Density-matrix conditions for a 12-site piece of the triangular lattice in the Hubbard model

The sites, with one orbital each, lie on a triangular grid:

       1           2
 3   4   5   6   7   8
   9      10  11
        12

The 17 nearest-neighbour bonds are 3–4–5–6–7–8, 10–11, 1–4, 1–5, 2–7, 2–8, 3–9, 4–9, 5–10, 6–10, 6–11, 7–11 and 10–12. The Hamiltonian is H = −t Σ hᵢⱼ + Σ εᵢnᵢ + U Σ nᵢ↑nᵢ↓, where hᵢⱼ = Σσ (c†ᵢσ cⱼσ + h.c.) hops along a bond. Here t = 1 and U = 4, so energies are in units of t. The site energy εᵢ is 1 on sites 3 and 9, and 0 elsewhere.

We bound E₀, the lowest energy of this finite lattice model with six electrons and any spin, by minimizing ⟨H⟩ under conditions that every two-electron density matrix obeys. The dual solutions are verified in interval arithmetic.

Bounds are rounded outwards (lower ones down, upper ones up). Gaps, gains and their percentages come from the printed numbers.

The one-electron levels are −3.280, −2.299, −1.661, −0.447, −0.428, 0.523, 1 (twice), 1.608, 1.908, 2 and 2.076, so six free electrons close a shell below a gap of 1.214. The best determinant found, which breaks spin symmetry with |n↑ − n↓| up to 0.26, gives E₀ ≤ −11.0965 and a Lanczos vector of spin 0 over 48,400 determinants gives E₀ ≤ −12.0852, a correlation energy of 0.9887.

Averaged over spin rotations and the four permutations of the sites that preserve H, the one- and two-electron density matrices have 2967 distinct entries, which fix ⟨H⟩ and are tied by ⟨Σnᵢ⟩ = 6 and ⟨c†c(Σnᵢ − 6)⟩ = 0. Condition D asks for ⟨A†A⟩ ≥ 0 for every combination A of products cc, which gives blocks of 78 singlet and 66 triplet pairs. Alone, it lets all 15 electron pairs take the ground state of two electrons with the one-body terms divided by 5. That energy is at least −1.1772 for a singlet and −1.1160 for a triplet, so E₀ ≥ 15×(−1.1772) = −17.6580. This puts 5.33 electrons in one orbital.

Q does the same for c†c†, and G for c†c less a constant, with 144 charge and 144 spin operators. T1 and T2 ask for ⟨A†A + AA†⟩ ≥ 0 with A made of ccc or of c†cc, in which three-electron terms cancel. Here their terms lie on at most two sites or on one of the 26 connected triples. Symmetry splits the blocks further.

conditions | largest block | seconds | E₀ ≥ | gap/correlation energy
DQ | 57 | 8.1 | −13.208 | 114%
DG | 102 | 14 | −12.207 | 12%
DQG | 102 | 15 | −12.1743 | 9.0%
DQG + T1 | 134 | 22 | −12.1712 | 8.7%
DQG + T2 terms within a bond | 102 | 18 | −12.1736 | 8.9%
DQG + T2 terms on any two sites | 286 | 24 | −12.1588 | 7.4%
DQG + T1 + T2 | 412 | 48 | −12.1237 | 3.9%

The optima found violate the missing conditions by these lowest eigenvalues, for A with a unit vector of coefficients over distinct products of spin orbitals.

optimum | Q (singlet, triplet) | G (charge, spin) | T1 (spin ½, 3/2) | T2 (spin ½, 3/2)
D | −1.9, −1.9 | −2.4, −11 | −1.7, −1.4 | −6.8, −6.8
DQ | imposed | −0.094, −0.18 | −0.043, −0.014 | −0.17, −0.15
DG | −0.044, ≥ 0 | imposed | −0.018, ≥ 0 | −0.019, −0.0043
DQG | imposed | imposed | −0.0020, ≥ 0 | −0.0093, −0.0032
DQG + T1 | imposed | imposed | imposed | −0.0087, −0.0033

A most violated T2 operator at the DQG optimum has 5%, 68% and 27% of its weight on one, two and three sites. Of the 0.0506 that T1 and T2 gain together, T1 alone brings 6% and T2 within bonds 1%. Taking one block out of DQG lowers its unrounded bound by 0.848 for D's singlets, 0.341 for G's spin block, 0.032 for Q's singlets, 0.024 for G's charge block and 0.014 for D's triplets, and by under 0.001 for Q's triplets. Some of the uncertified optimal moments compare with the symmetry-averaged trial state's as follows.

moment | DQ | DQG | all five | trial state
⟨n₁⟩ | 0.486 | 0.466 | 0.466 | 0.467
⟨n₂⟩ | 0.608 | 0.591 | 0.596 | 0.603
⟨n₃⟩ | 0.238 | 0.260 | 0.260 | 0.259
⟨n₄⟩ | 0.696 | 0.690 | 0.691 | 0.694
⟨n₅⟩ | 0.571 | 0.556 | 0.546 | 0.540
⟨n₁↑n₁↓⟩ | 0.003 | 0.016 | 0.017 | 0.018
⟨n₂↑n₂↓⟩ | 0.012 | 0.031 | 0.033 | 0.035
⟨n₃↑n₃↓⟩ | 0.0005 | 0.005 | 0.005 | 0.005
⟨n₄↑n₄↓⟩ | 0.027 | 0.067 | 0.068 | 0.070
⟨n₅↑n₅↓⟩ | 0.009 | 0.032 | 0.036 | 0.037
⟨h₁₄⟩ | 1.075 | 1.040 | 1.042 | 1.050
⟨h₁₅⟩ | 0.825 | 0.801 | 0.801 | 0.793
⟨h₂₇⟩ | 1.086 | 1.047 | 1.058 | 1.071
⟨h₂₈⟩ | 1.139 | 1.092 | 1.101 | 1.115
⟨h₃₄⟩ | 0.759 | 0.792 | 0.794 | 0.798
⟨S₁·S₄⟩ | −0.247 | −0.154 | −0.154 | −0.157
⟨S₁·S₅⟩ | −0.122 | −0.074 | −0.070 | −0.068
⟨S₂·S₇⟩ | −0.243 | −0.161 | −0.162 | −0.164
⟨S₂·S₈⟩ | −0.268 | −0.158 | −0.165 | −0.172
natural occupation 2 | 1.958 | 1.924 | 1.922 | 1.921
natural occupation 3 | 1.838 | 1.837 | 1.859 | 1.888
natural occupation 4 | 0.042 | 0.069 | 0.065 | 0.058
natural occupation 5 | 0.042 | 0.055 | 0.052 | 0.046

As U varies, the first three rungs give these lower bounds.

U | best determinant | trial spin | E₀ ≤ | DQ | DG | DQG | last gap/correlation energy
−4 | −18.567 | 0 | −19.767 | −61.961 | −19.936 | −19.915 | 12%
1 | −13.6038 | 0 | −13.6790 | −13.872 | −13.6879 | −13.6854 | 8.5%
2 | −12.748 | 0 | −13.031 | −13.546 | −13.066 | −13.056 | 8.8%
4 | −11.0965 | 0 | −12.0852 | −13.208 | −12.207 | −12.1743 | 9.0%
8 | −8.956 | 0 | −11.014 | −12.938 | −11.348 | −11.272 | 13%
16 | −7.755 | 0 | −10.129 | −12.762 | −10.746 | −10.630 | 21%